Heat-bath dynamics of the paths of a 3-state Markov chain

A doubly infinite sequence of the letters a, b, c is a stationary Markov chain, whose transition matrix is [[3,1,1], [2,1,2], [1,3,1]]/5. At rate 1 each site is redrawn given all the others. Bound the generator's gap Δ in equilibrium.

All bounds are rounded outwards (lower ones down, upper ones up). The percentage width comes from the printed bounds, as does the percentage after “at least”, which is rounded down.

Minus the generator is H = Σhᵢ, with projectors hᵢ = 1 − (conditional average over site i). In each context, with a dot for that site, the odds of a:b:c are
9:2:1 in a·a
3:1:3 in a·b
3:2:1 in a·c
3:1:1 in b·a
2:1:6 in b·b
1:1:1 in b·c
3:6:1 in c·a
1:3:3 in c·b
1:6:1 in c·c

Path coupling gives Δ ≥ κ if a one-site difference between two copies always heals faster, by κ, than it spreads. The difference heals at rate 1, and spreads at the total variation by which it shifts a neighbour's law. When the site beyond is a, b, c, that is:
difference | left | right | worst total
a/b | 29/84, 7/15, 23/70 | 3/20, 5/21, 1/6 | 74/105
a/c | 1/4, 4/15, 7/40 | 9/20, 2/7, 5/12 | 43/60
b/c | 11/42, 1/3, 9/28 | 2/5, 20/63, 5/12 | 3/4
So κ = 1 − 3/4 = 1/4.

On 2 free sites (in parentheses) between fixed ones, the slowest blocks of H are
b(aa,ab,ac,ba,bb,bc,ca,cb,cc)a: [[117,−30,−15,−36,0,0,−36,0,0], [−135,290,−15,0,−20,0,0,−120,0], [−135,−30,285,0,0,−60,0,0,−60], [−108,0,0,216,−36,−36,−36,0,0], [0,−40,0,−108,304,−36,0,−120,0], [0,0,−60,−108,−36,264,0,0,−60], [−108,0,0,−36,0,0,270,−108,−18], [0,−40,0,0,−20,0,−54,132,−18], [0,0,−60,0,0,−60,−54,−108,282]]/180, characteristic polynomial x(x − 2)⁴(1350x⁴ − 5400x³ + 7807x² − 4814x + 1062), eigenvalues 0, 0.555, 0.863, 1.14, 1.45, …

A short certificate, checked exactly, is M = {h₁,h₂} + ΣᵢΣ_P aᵢ(P) Pᵢ ≥ 0, where h = ΣP, with one projector P for each context:
context | a₁, a₂ | 1 − Σa
a·a | 0.2, 0.54 | 0.26
a·b | 0.42, 0.32 | 0.26
a·c, c·a | 0.3, 0.44 | 0.26
b·a | 0.38, 0.36 | 0.26
b·b | 0.54, 0.2 | 0.26
b·c | 0.35, 0.39 | 0.26
c·b | 0.36, 0.38 | 0.26
c·c | 0.39, 0.35 | 0.26
The anticommutators have total weight 1 at distance 1, as in H², and farther terms commute and have products ≥ 0. So the translates of M add up to at most H² − 0.26H, and Δ ≥ 0.26.

The transfer matrix on a, b, c is [[3,1,1], [2,1,2], [1,3,1]]/5. From (x − 1)(25x² − 2) = 0 its top eigenvalue is 1, with left vector (10, 7, 6) and right (1, 1, 1). So P(aa) = 6/23, P(ab) = 2/23, P(ac) = 2/23, P(ba) = 14/115, P(bb) = 7/115, P(bc) = 14/115, P(ca) = 6/115, P(cb) = 18/115, P(cc) = 6/115.

Upper bounds. A test function Σₓe^(ikx)uₓ gives Δ ≤ f/S, its Dirichlet form over its variance, per site. Below, [w] is 1 where the string w occurs and 0 elsewhere. For u = [b] − [c] at k = π, f sums probability × rate × |change|² over one direction of each move that contributes: a(b→a)a 4/115 × 3/4 × 1; a(b→a)b 2/115 × 3/7 × 1; a(b→a)c 4/115 × 1/2 × 1; a(c→a)a 2/115 × 3/4 × 1; a(c→a)b 6/115 × 3/7 × 1; a(c→a)c 2/115 × 1/2 × 1; a(c→b)a 2/115 × 1/6 × 4; a(c→b)b 6/115 × 1/7 × 4; a(c→b)c 2/115 × 1/3 × 4; b(b→a)a 14/575 × 3/5 × 1; b(b→a)b 7/575 × 2/9 × 1; b(b→a)c 14/575 × 1/3 × 1; b(c→a)a 14/575 × 3/5 × 1; b(c→a)b 42/575 × 2/9 × 1; b(c→a)c 14/575 × 1/3 × 1; b(c→b)a 14/575 × 1/5 × 4; b(c→b)b 42/575 × 1/9 × 4; b(c→b)c 14/575 × 1/3 × 4; c(b→a)a 36/575 × 3/10 × 1; c(b→a)b 18/575 × 1/7 × 1; c(b→a)c 36/575 × 1/8 × 1; c(c→a)a 6/575 × 3/10 × 1; c(c→a)b 18/575 × 1/7 × 1; c(c→a)c 6/575 × 1/8 × 1; c(c→b)a 6/575 × 3/5 × 4; c(c→b)b 18/575 × 3/7 × 4; c(c→b)c 6/575 × 3/4 × 4. S is the Fourier sum of the covariances at all distances, and both come from unrounded values. The best few distinct bounds from each length of string, with k the best multiple of π/2 or π/3 for each u:
u | mean | covariance at distance 0, 1, … | k | S | f | Δ ≤
[a] | 10/23 | 130/529, 38/529, 52/2645 | 0 | 0.4446 | 0.1994 | 0.449
[b] | 7/23 | 112/529, −84/2645, 224/13225 | π | 168/529 | 0.1722 | 0.543
[a] − [c] | 4/23 | 352/529, 76/529, 704/13225 | 0 | 1.0934 | 0.54005 | 0.494
[b] − [c] | 1/23 | 298/529, −442/2645, 596/13225 | π | 542/529 | 2657/5796 | 0.448
[aa] | 6/23 | 102/529, 234/2645, 342/13225 | 0 | 0.4414 | 0.2636 | 0.598
[cb] | 18/115 | 0.132, −324/13225, 864/66125 | π | 0.21369 | 0.15747 | 0.737
[aaa] | 18/115 | 0.132, 918/13225, 0.0318 | 0 | 0.360 | 0.272 | 0.756
[bcb] | 42/575 | 0.0677, −0.00534, 0.0122 | π | 35994/330625 | 1344/14375 | 736/857
Optimizing u on 2, 3, 4, 5 sites (6, 18, 54, 162 parameters, 0.2 s) gives Δ ≤ 0.4450, 0.44300, 0.44288, 0.44286 at k = 0.

Lower bounds. Let εₘ be the least nonzero level of m consecutive terms with the worst fixed boundary. Terms more than 1 apart commute, so their products are ≥ 0, and ‖h‖ ≤ 1. Squaring the block and adding its translates, as Knabe did, then gives Δ ≥ (mεₘ − 1)/(m − 1). Gosset and Mozgunov's weights j(m + 1 − j) on the terms give (35/32)(ε₅ − 1/7) at m = 5. More flexibly, a semidefinite program makes Σᵢⱼhᵢhⱼ/(m − |i − j|) − γΣhᵢ/m + Y⊗1 − 1⊗Y ≥ 0 on the block, where Y acts on the excited states of m − 1 terms, within each class of strings that they connect. Over all translates Y cancels and only distant products are missing, so H² ≥ γH and Δ ≥ γ.
m | largest matrix | εₘ ≥ | that boundary | Knabe | Gosset–Mozgunov | unknowns in Y | γ | seconds
2 | 9 | 0.5546 | b…a | 0.1092 | 0.1092 | 27 | 0.409 | 0.05
3 | 27 | 0.5288 | b…b | 0.2932 | 0.317 | 324 | 0.4383 | 0.2
4 | 81 | 0.4892 | b…c | 0.318 | 0.344 | 3159 | 0.44207 | 9
5 | 243 | 0.4794 | b…b | 0.349 | 0.368 | – | not run | 0.2

What mattered at m = 3. Each version of that inequality is limited by a worst block state (uncertified), whose products at distance 0, 1, … add up to about the best γ, in units of its energy. With Y = 0 it has 40, 50, 10% of its energy on successive terms, whereas Y forces equal shares.
version | % of its energy in the leading contexts | products by distance | γ
Y = 0 | b·b: 24, b·a: 15, b·c: 14, a·c: 12, the rest: 35 | 1.000, −0.707, 0.002 | 0.294
no products beyond distance 1 | b·b: 14, a·c: 12, a·b: 12, a·a: 12, the rest: 50 | 1.000, −0.585 | 0.415
full | b·b: 13, a·b: 12, a·a: 12, c·b: 11, the rest: 52 | 1.000, −0.567, 0.005 | 0.4383

So 0.44207 ≤ Δ ≤ 0.44286, a width of 0.18% of the upper bound. The level ε₅ exceeds Δ by at least 8.2%.